Closed-walk bounds for the Γ-matrix Kitaev model on a partly bond-decorated prismatic pentagonal lattice, K = (1, 1, 1)

Spins 3/2, each with five anticommuting Hermitian matrices Γ that square to 1, sit on the infinite prismatic pentagonal lattice with an extra site on each bond of one kind. Its 2D cell has five sites (A, B1, B2, C1, C2), and C2(1,0) is C2 shifted by (1,0) cells. Each cell's seven bonds form three symmetry classes:
class 1, K₁ = 1: B1–C1, B1–C2, B2–C1, B2–C2(1,0) (making chains)
class 2, K₂ = 1: A–B1, A–B2(0,−1) (original bonds, making three-site paths)
class 3, K₃ = 1: A–A(1,0) (original bonds, making chains)
A site uses a different Γ for each of its bonds in H = Σ K ΓᵢΓⱼ. Bound the ground-state energy per site, e, without assuming a flux sector.

Bounds are rounded outwards (lower ones down, upper ones up). Gaps come from the printed bounds.

Kitaev's mapping turns H into free Majorana fermions with conserved bond signs uᵢⱼ = −uⱼᵢ = ±1. For the best signs, e = −⟨|ε|⟩/2, averaged over the eigenvalues ε of Mᵢⱼ = iKuᵢⱼ. Row sums show |ε| ≤ 4. The moments μₙ = ⟨εⁿ⟩ count closed walks, and odd loops cancel against their reverses. Let w₁, w₂, w₃, w₄, w₅ be the mean product of iu around these loops, from −1 (π flux) to 1:
w₁: A–B1–C1–B2–A(0,1)–A(1,1)–B2(1,0)–C1(1,0)–B1(1,0)–A(1,0), two decagons a cell
w₂: A–B1–C1–B2–A(0,1)–A(1,1)–A(2,1)–B2(2,0)–C1(2,0)–B1(2,0)–A(2,0)–A(1,0), two dodecagons a cell
w₃: A–B1–C1–B2–C2(1,0)–B1(1,0)–C1(1,0)–B2(1,0)–C2(2,0)–B1(2,0)–A(2,0)–A(1,0), two dodecagons a cell
w₄: A–B1–C1–B2–C2(1,0)–B1(1,0)–A(1,0)–B2(1,−1)–C1(1,−1)–B1(1,−1)–C2(1,−1)–B2(0,−1), one dodecagon a cell
w₅: A–B1–C1–B2–A(0,1)–A(1,1)–A(2,1)–A(3,1)–B2(3,0)–C1(3,0)–B1(3,0)–A(3,0)–A(2,0)–A(1,0), two 14-site loops a cell
With ΣK² = 4 at A, 3 at B1 and 2 at C1,
  μ₂ = 14/5
  μ₄ = 14
  μ₆ = 428/5
  μ₈ = 2926/5
  μ₁₀ = 21404/5 + 8w₁
  μ₁₂ = 163396/5 + (1056/5)w₁ + (48/5)w₂ + (48/5)w₃ + (24/5)w₄
  μ₁₄ = 1282596/5 + (17584/5)w₁ + (1568/5)w₂ + (1232/5)w₃ + (588/5)w₄ + (56/5)w₅

Cauchy–Schwarz gives e ≥ −√μ₂/2 ≥ −0.8367. An even polynomial that touches t = |ε| from above at 1 and 5/2 uses more:
  1475 + 2211t² − 272t⁴ + 16t⁶ − 3430t = (t − 1)²(2t − 5)²(59 + 28t + 4t²) ≥ 0.
Averaging gives 3430⟨|ε|⟩ ≤ 26137/5 for any flux. So e ≥ −26137/34300 > −0.7621.

For a trial sector, take u = 1 along each bond as listed, but −1 on B1–C2, repeated by (1,0) and (1,−2). Then w₁ = 1, w₂ = 1, w₃ = −1, w₄ = −1 and w₅ = 1, and this sector has μ₄ = 14 and μ₆ = 428/5. Hölder's inequality gives e ≤ −√(μ₂³/μ₄)/2 ≤ −0.6260, and polynomials under |ε| of degree 8, 12, 16, 20 and 60 give −0.6878, −0.7077, −0.7174, −0.7219 and −0.7283. An uncertified band sum is −0.7293.

Any even polynomial above |ε| on [0, 4] bounds e from below once every loop is given its worst flux. A linear program picks one of each degree, and Sturm's theorem checks it. The last two columns describe the uncertified optimum, and like the gap they use the loop relations.
degree | loop types | e ≥ | with loop relations | relative gap to −0.7283 | touches at t | w₁, w₂, w₃, w₄
2 | 0 | −0.8367 | −0.8367 | 15% | 1.7 | –
4 | 0 | −0.8060 | −0.8060 | 11% | 1.5, 4.0 | –
6 | 0 | −0.7618 | −0.7618 | 4.6% | 1.1, 2.5 | –
8 | 0 | −0.7567 | −0.7567 | 3.9% | 1.0, 2.4, 4.0 | –
10 | 1 | −0.7440 | −0.7440 | 2.2% | 0.7, 2.0, 2.8 | 1
12 | 4 | −0.7427 | −0.7426 | 2.0% | 0.7, 1.9, 2.8, 4.0 | 1, 1, −1, −1
14 | 5 | −0.7389 | −0.7386 | 1.4% | 0.6, 1.6, 2.4, 2.9 | 1, 1, −1, −1
16 | 9 | −0.7384 | −0.7381 | 1.3% | 0.6, 1.6, 2.3, 2.9, 4.0 | 1, 1, −1, −1
18 | 18 | −0.7369 | −0.7361 | 1.1% | 0.5, 1.3, 2.0, 2.6, 3.0 | 1, 1, −1, −1
20 | 51 | −0.7367 | −0.7358 | 1.0% | 0.5, 1.3, 2.0, 2.6, 2.9, 4.0 | 1, 1, −1, −1
Two loops of type 1 merge into one of type 2, whose sign is their product. That relation requires 2w₁ − w₂ ≤ 1. Without the relations, the optimum at degree 12 has w₁ = 1 and w₂ = −1, which makes the left side 3.

The best lower bound is the table's entry for degree 20 with loop relations, from a separate polynomial that isn't printed. So −0.7358 ≤ e ≤ −0.7283. The 0.0075 between the bounds is too wide for this energy argument to fix the sign of w₁, w₂ or w₃. Only w₁, w₂ and w₃ were tested in this way.